Periodic minorants for the fluxonium potential 4φ² − 10 cos φ

A Josephson junction shunted by an inductor, at zero flux, has H = 4n² + V in units of its charging energy, with V = 4φ² − 10 cos φ. Here n = −i d/dφ, and φ runs over the whole line. Bound the two lowest levels, E₀ and E₁.

Bounds, including those on π² and E₁ − E₀, are rounded outwards (lower ones down, upper ones up). Gaps come from the printed numbers.

Replacing the cosine by −10 leaves an oscillator of frequency 8, so E₀ ≥ −6.00 and E₁ ≥ 2.00. To do better, take a whole number M, put z = cos(φ/M), and keep the first J of the positive terms in φ² = M²[2(1 − z) + (1/3)(1 − z)² + (4/45)(1 − z)³ + …], for |φ| ≤ πM. Neumann cuts at ±πM only lower the levels, so in each parity the lesser of the inner level and the least V outside is a lower bound. With M = 2, V > 146.8 outside, as π² > 9.8, and J = 1 gives V ≥ −20z² − 32z + 42 inside. The inner problem's lowest even and odd states ψ have the sign of a factor G, so μₜ = ∫zᵗGψ dφ are moments of a positive measure (Handy and Bessis). Write (H − E)Gh(z) = GR, with primes for d/dz. Then ∫GRψ dφ = 0 is their recursion.
For E₀, with G = 1 and μ₀ = 1:
  R = (z² − 1)h″ + zh′ + (−20z² − 32z + 42 − E)h
  −20μₜ₊₂ − 32μₜ₊₁ + [(t² + 42) − E]μₜ − t(t − 1)μₜ₋₂ = 0
  μ₂ = 2.1 − 0.05E − 1.6μ₁
  μ₃ = −3.36 + 0.08E + 4.71μ₁ − 0.05Eμ₁
  μ₄ = (20212 − 696E + 5E² − 22432μ₁ + 320Eμ₁)/2000
At E = −4.7,
  h = z⁴ − 2z³ + 1.6z² − 0.6z + 0.112
  h′ = 4z³ − 6z² + 3.2z − 0.6
  h″ = 12z² − 12z + 3.2
  R = −20z⁶ + 8z⁵ + 94.7z⁴ − 150.6z³ + 86.08z² − 20.204z + 2.0304
R is positive for −1 < z < 1, with minimum 0.0032 at z ≈ 0.853. As h > 0 too, the local energy E + R/h exceeds E, and E₀ > −4.7 (Barta).
For E₁, with G = sin(φ/4) and μ₀ = 1:
  R = (z² − 1)h″ + (2z + 1)h′ + (−20z² − 32z + 42.25 − E)h
  −20μₜ₊₂ − 32μₜ₊₁ + [0.25(4t² + 4t + 169) − E]μₜ + tμₜ₋₁ − t(t − 1)μₜ₋₂ = 0
  μ₂ = (169 − 4E − 128μ₁)/80
  μ₃ = (−1332 + 32E + 1909μ₁ − 20Eμ₁)/400
  μ₄ = (330381 − 11336E + 80E² − 364672μ₁ + 5120Eμ₁)/32000
At E = 6.7,
  h = z⁶ − z⁵ + 0.3z⁴ + 0.2z³ + 0.07z² − 0.08z + 0.031
  h′ = 6z⁵ − 5z⁴ + 1.2z³ + 0.6z² + 0.14z − 0.08
  h″ = 30z⁴ − 20z³ + 3.6z² + 1.2z + 0.14
  R = −20z⁸ − 12z⁷ + 103.55z⁶ − 73.15z⁵ − 26.135z⁴ + 30.07z³ + 1.8485z² − 5.056z + 0.88205
R is positive for −1 < z < 1. Also h > 0, so E₁ > 6.7.

The table has the best bounds found for other M and J too, each with an exactly checked h. Diagonalization guides the choice of M, E and the highest moment, and the times leave out the lower orders run first. The gap is from E₀'s lower bound to its best upper bound, which is given below, relative to E₁ − E₀ ≈ 11.4.

M | J | highest moment in either parity | E₀ ≥ | E₁ ≥ | gap | seconds
2 | 1 | 12 | −4.170 | 7.13 | 0.0028 | 0.2
2 | 2 | 16 | −4.1403 | 7.288 | 1.6×10⁻⁴ | 0.3
3 | 1 | 20 | −4.153 | 7.228 | 0.0013 | 0.4
3 | 3 | 24 | −4.138477 | 7.30217 | 1.5×10⁻⁶ | 0.5
4 | 4 | 24 | −4.13845995 | 7.3023320 | 3.1×10⁻⁸ | 0.7
5 | 8 | 32 | −4.138459627 | 7.30233673 | 2.3×10⁻⁹ | 2

For M = 3 and J = 3 the potential is −43.2z³ + 21.6z² − 75.6z + 87.2. Moments up to z⁴, z⁸, z¹², z¹⁶ and z²⁰ give E₀ ≥ −9.8, −4.54, −4.1462, −4.13857 and −4.138477.

From above, a Gaussian of variance v, and φ times it, have the energies
  1/v + 4v − 10 exp(−0.5v)
  3/v + 12v − 10(1 − v) exp(−0.5v)

oscillator states of each parity | v | E₀ ≤ | E₁ ≤
1 | 0.3 | −4.073 | 7.58
4 | 0.3 | −4.1384544 | 7.302419
12 | 0.5 | −4.138459601 | 7.30233721
45 | 0.2 | −4.138459600 | 7.30233721

So the best bounds put the transition energy E₁ − E₀ in [11.440796331, 11.440796837].